Closed-form bounds for an acyclic C₁₁H₁₃ radical in the Hubbard model

The molecule is C₁₁H₁₃, with the SMILES [CH2]C=C(C=C)C=CC(=C)C=C. Its 11 carbons, numbered in that order, have one π orbital each, and the 10 bonds are 1–2–3–4–5, 6–7–8–9, 10–11, 3–6 and 8–10. The Hamiltonian is H = −t Σ hᵢⱼ + U Σ nᵢ↑nᵢ↓, where hᵢⱼ = Σσ (c†ᵢσ cⱼσ + h.c.) hops along a bond. Here t = 1 and U = 12, so energies are in units of t.

We bracket E₀, the lowest energy of this finite lattice model with 11 π electrons, from the bond graph and its spectrum. Working figures are rounded, while bounds come from interval arithmetic.

Bounds are rounded outwards (lower ones down, upper ones up), and working figures to the nearest. Gaps and percentages come from the printed bounds.

The graph is bipartite, with the six atoms 1, 3, 5, 7, 9 and 10 on one sublattice and five on the other, so by Lieb's theorem the ground state has spin 1/2. Its adjacency matrix A has one zero eigenvalue, and the others are ±x, where y = x² solves y⁵ − 10y⁴ + 34y³ − 47y² + 27y − 5 = 0. So x = 2.0922, 1.8094, 1 (twice) and 0.5907. Dropping the repulsion gives E₀ ≥ −2Σx ≥ −12.985.

Langer and Mattis's bound splits H − 33 by spin, into two copies of Tσ + 3Σsᵢ(nᵢσ − ½), where Tσ is one spin's hopping and sᵢ = 2nᵢ,−σ − 1 = ±1 is conserved. With s the diagonal matrix of those signs, each is at least −½tr√(A² + 9 − 3(As + sA)). Changing sign on one sublattice reverses only the last term, so by concavity it can be dropped:
E₀ ≥ 33 − tr√(A² + 9) ≈ 33 − 2(3.6575 + 3.5034 + 2×3.1623 + 3.0576) − 3 = −3.0862, and the certified bound is E₀ ≥ −3.087.

Counting closed walks avoids the eigenvalues. From tr A² = 20, Jensen's inequality gives E₀ ≥ 33 − 11√(20/11 + 9) ≥ −3.181. The graph has 10 bonds, 11 two-bond paths, 11 three-bond paths and two three-armed stars, so tr A⁴ = 2×10 + 4×11 = 64 and tr A⁶ = 2×10 + 12×11 + 6×11 + 12×2 = 242. The Gauss rule with these moments of y = x² has nodes at the roots of 152y² − 691y + 372, 0.624 and 3.922, with weights 7.017 and 3.983. It can only overestimate √(y + 9), whose fourth derivative is negative, so E₀ ≥ −3.087, which recovers 100% of the 0.094 that Jensen lost at these digits.

For upper bounds, let the two spins fill the negative levels of −A with opposite staggered potentials ±Δ. At Δ = 5.9, with ω = √(x² + Δ²), each eigenvalue ±x contributes −x²/ω to the hopping energy and Δ/ω to the total staggered moment.

x | eigenvalues | ω | x²/ω | Δ/ω
2.0922 | 2 | 6.2600 | 0.6992 | 0.9425
1.8094 | 2 | 6.1712 | 0.5305 | 0.9561
1.0000 | 4 | 5.9841 | 0.1671 | 0.9859
0.5907 | 2 | 5.9295 | 0.0588 | 0.9950
0.0000 | 1 | 5.9000 | 0.0000 | 1.0000

The hopping energy is −3.2454, and the moment per atom is m = 0.97553. Each atom's double occupancy is (1 − mᵢ²)/4, and uneven moments only lower the total, so this spin-density wave's repulsion is at most 33(1 − m²) ≈ 1.5953, and E₀ ≤ −1.650. A self-consistent unrestricted determinant reaches −1.653, with |n↑ − n↓| = 0.99 (1, 5, 9, 11), 0.97 (2, 4, 6, 7, 10) and 0.96 (3, 8) on the atoms in brackets.

A product of singlets puts the two-electron ground state on 2–3, 4–5, 6–7, 8–9 and 10–11 (6 − √40 = −0.3246 each), and leaves one electron on atom 1. The other five bonds average to zero, so E₀ ≤ −1.622.

With the unrestricted determinant, −3.087 ≤ E₀ ≤ −1.653, a gap of 87% of that state's binding energy from separate atoms. Redoing the closed-form constructions at other U gives:

U | E₀ ≥ | ≤ spin-density wave | ≤ product of singlets | gap to the best of these
0.5 | −11.808 | −11.622 | −8.827 | 1.6%
1 | −10.774 | −10.273 | −7.807 | 4.9%
2 | −9.077 | −7.721 | −6.180 | 18%
4 | −6.753 | −4.616 | −4.142 | 46%
8 | −4.298 | −2.447 | −2.360 | 76%
16 | −2.388 | −1.243 | −1.231 | 92%